Bending LiH₂⁴⁺

In shape I: Nuclei 1–3, of charges 1, 3, 1, are fixed in the xy plane with R₁₂ = 3.5, R₂₃ = 3.5 and an angle of 60° at 2, which the x axis bisects. The angle opens to 90° in II, 120° in III, 150° in IV and 170° in V. An electron in ℝ³ has H = −½Δ − Σ Zᵢ/rᵢ in atomic units, Zᵢ being the 3 charges and rᵢ its distances to them. How do I, II, III, IV and V rank by the ground energy E, and by E + U with the nuclear repulsion U?

Bounds are rounded outwards (lower ones down, upper ones up). Differences and the percentage come from the printed bounds.

First, each one's point group, its repulsion, and the upper bound from an atomic orbital exp(−Zᵢrᵢ) on the best site:
I (C₂v): U = 7/3.5 = 2. Site 2 feels the potential 2/3.5 ≈ 0.571, and gives E ≤ −5.07.
II (C₂v): U = 6/3.5 + 1/√24.5 is in [1.91631, 1.91632]. Site 2 is as in I.
III (C₂v): U = 6/3.5 + 1/√36.75 is in [1.87924, 1.87925]. Site 2 is as in I.
IV (C₂v): U = 6/3.5 + 1/6.761481 is in [1.86218, 1.86219]. Site 2 is as in I.
V (C₂v): U = 6/3.5 + 1/6.973363 is in [1.85768, 1.85769]. Site 2 is as in I.

By Lieb's monotonicity theorem, E can't fall if none of the 3 distances shrinks.
E(I) ≤ E(II): going from one to the other stretches R₁₃ from 3.5 to 4.95.
E(II) ≤ E(III): going from one to the other stretches R₁₃ from 4.95 to 6.06.
E(III) ≤ E(IV): going from one to the other stretches R₁₃ from 6.06 to 6.76.
E(IV) ≤ E(V): going from one to the other stretches R₁₃ from 6.76 to 6.97.

Write E = −k²/2. Relative to −½Δ + k²/2, each k/rᵢ has the eigenvalue 1/n on the nth shell of Sturmians (hydrogen orbitals with exponent k) about its site. Raising these to 1/(N+1) past shell N can only strengthen the attraction, and dropping them only weaken it, so finite matrices enclose E (Birman–Schwinger). The table has these enclosures, and how many of the 10 pairs they order.
N | I | II | III | IV | V | by E | by E+U | time
2 | [−6.73, −4.50] | [−6.73, −4.50] | [−6.73, −4.50] | [−6.73, −4.50] | [−6.73, −4.50] | 0 | 0 | 30 ms
4 | [−5.79, −4.50] | [−5.79, −4.50] | [−5.79, −4.50] | [−5.79, −4.50] | [−5.79, −4.50] | 0 | 0 | 30 ms
6 | [−5.42, −4.62] | [−5.41, −4.62] | [−5.41, −4.62] | [−5.41, −4.62] | [−5.41, −4.62] | 0 | 0 | 60 ms
8 | [−5.26, −4.82] | [−5.26, −4.82] | [−5.26, −4.82] | [−5.26, −4.82] | [−5.26, −4.82] | 0 | 0 | 0.1 s
12 | [−5.15, −4.96] | [−5.15, −4.96] | [−5.15, −4.96] | [−5.15, −4.96] | [−5.15, −4.96] | 0 | 0 | 0.9 s

N = 12 leaves open I/II, I/III, I/IV, I/V, II/III, II/IV, II/V, III/IV, III/V, IV/V in E + U. The ground state is invariant under its point group, and the same shells give a floor ρ under the second invariant level. So an invariant Gaussian trial function with variance σ² has Temple's E ≥ ⟨H⟩ − σ²/(ρ − ⟨H⟩).
I: 142 functions (1.3 s) give E ≤ ⟨H⟩ ≤ −5.071992 and σ² ≤ 0.000469; with ρ = −1.95, E(I) ≥ −5.071992 − 0.000469/3.121992 ≥ −5.07215.
II: 142 functions (1.1 s) give E ≤ ⟨H⟩ ≤ −5.071799 and σ² ≤ 0.000470; with ρ = −1.88, E(II) ≥ −5.071799 − 0.000470/3.191799 ≥ −5.07195.
III: 142 functions (1.1 s) give E ≤ ⟨H⟩ ≤ −5.071617 and σ² ≤ 0.000469; with ρ = −1.83, E(III) ≥ −5.071617 − 0.000469/3.241617 ≥ −5.07177.
IV: 142 functions (1.1 s) give E ≤ ⟨H⟩ ≤ −5.071489 and σ² ≤ 0.000469; with ρ = −1.79, E(IV) ≥ −5.071489 − 0.000469/3.281489 ≥ −5.07164.
V: 142 functions (1.1 s) give E ≤ ⟨H⟩ ≤ −5.071449 and σ² ≤ 0.000467; with ρ = −1.77, E(V) ≥ −5.071449 − 0.000467/3.301449 ≥ −5.07160.

With the best bounds above, the differences in E are II − I in [0.00004, 0.00036], III − II in [0.00002, 0.00034], IV − III in [0.00000, 0.00029] (0 by Lieb) and V − IV in [0.00000, 0.00020] (0 by Lieb). So I < II < III ≤ IV ≤ V. The widest enclosure is 40% of the least difference between I and V, 0.000392. The differences in E + U are IV − V in [0.00429, 0.00451], III − IV in [0.01676, 0.01707], II − III in [0.03672, 0.03706] and I − II in [0.08332, 0.08365]. So V < IV < III < II < I.